Three electrons in a double well, in one dimension

Three electrons (ħ = m = 1) move in the continuum on the whole line, in the potential v(x) = −5/cosh²(x + 1) − 5/cosh²(x − 1). They have the softened Coulomb repulsion w(r) = 0.5/√(r² + 0.25). E is the lowest doublet, and E′ the lowest quartet.

Bounds, including those on v and orbital energies, are rounded outwards (lower ones down, upper ones up). Gaps come from the printed numbers.

Cutting the line at ±6 with Neumann conditions can only lower E, and v ≥ −0.001 outside. With one, two or three electrons out there, their repulsion dropped and the rest bounded as below, the energy is at least −8.532 − 0.001 = −8.533, −4.529 − 2 × 0.001 = −4.531 or −3 × 0.001 = −0.003. So a lower bound for |x| < 6 holds on the whole line, up to −8.533.

Inside the cuts, orbitals 1 to 4 have energies of at least −4.529, −3.871, −2.294, −1.114. Dropping w gives E ≥ −2 × 4.529 − 3.871 = −12.929.

A preliminary trial state gives E ≤ −11.57. Bazley's inequality w ≥ P[P(w + c)⁻¹P]⁻¹P − c holds for any projection P and shift c > 0. If P keeps the orbital products with energy under the cutoff −11.57 + 3c, all others stay at or above −11.57, and a finite matrix gives the bound. Projected singly, the pairs in the orbitals (1,1,2), even or odd under exchange, would trade means for harmonic means:
pair | number | ⟨w⟩ | 1/⟨1/(w + 0.05)⟩ − 0.05
(1,1) even | 1 | 0.561 | 0.452
(1,2) odd | 1.5 | 0.502 − 0.185 ≈ 0.317 | 0.283
(1,2) even | 0.5 | 0.502 + 0.185 ≈ 0.687 | 0.601
First order is about −12.929 + 0.561 + 1.5 × 0.317 + 0.5 × 0.687 ≈ −11.549. The cutoff −11.42 keeps two doublets and gives −11.688. The best trial state's main configurations in the first eight orbitals have these uncertified weights.
orbitals | energy | in that matrix's lowest state | in the best trial state
(1,1,2) | −2 × 4.529 − 3.871 = −12.929 | 1.0000 | 0.9882
(1,2,3) | −4.529 − 3.871 − 2.294 = −10.694 | left out | 0.0085
(1,1,4) | −2 × 4.529 − 1.114 = −10.172 | left out | 0.0022
(2,3,3) | −3.871 − 2 × 2.294 = −8.459 | left out | 0.0004
all others | – | under 0.0005 | 0.0007

Rayleigh–Ritz with walls at ±6 gives upper bounds, and gaps are relative to w's effect, 1.35.
c | cutoff | Neumann states | lower | upper | gap | time
0.05 | −11.42 | 2 | −11.69 | −11.54 | 11% | 70 ms
0.5 | −10.07 | 6 | −11.607 | −11.573 | 2.5% | 70 ms
1 | −8.57 | 17 | −11.593 | −11.574 | 1.4% | 0.096 s
2 | −5.57 | 73 | −11.5821 | −11.5778 | 0.32% | 0.12 s
3 | −2.57 | 205 | −11.5801 | −11.5784 | 0.13% | 0.15 s
5 | 3.43 | 801 | −11.57907 | −11.57870 | 0.027% | 0.69 s
So −11.57907 ≤ E ≤ −11.57870. Removing electrons in turn (the least spin is lowest, by Lieb–Mattis) leaves two electrons in [−8.53181, −8.53180], costing 3.04689 to 3.04727, then one electron in [−4.52846, −4.52845], costing 4.00334 to 4.00336.

The same method encloses the other state.
state | bound without w (inside the cuts) | main orbitals and weight | lower | upper | minus E
lowest quartet | −10.694 | (1,2,3), 99% | −9.659309 | −9.659213 | [1.919391, 1.919857]

Other repulsions give:
w | E | E′ − E
0.05/√(r² + 0.25) | [−12.78995, −12.78994] | [2.20177, 2.20180]
0.125/√(r² + 0.25) | [−12.58455, −12.58450] | [2.15296, 2.15305]
0.25/√(r² + 0.25) | [−12.24580, −12.24523] | [2.07309, 2.07378]
0.75/√(r² + 0.25) | [−10.9292, −10.9265] | [1.77154, 1.77478]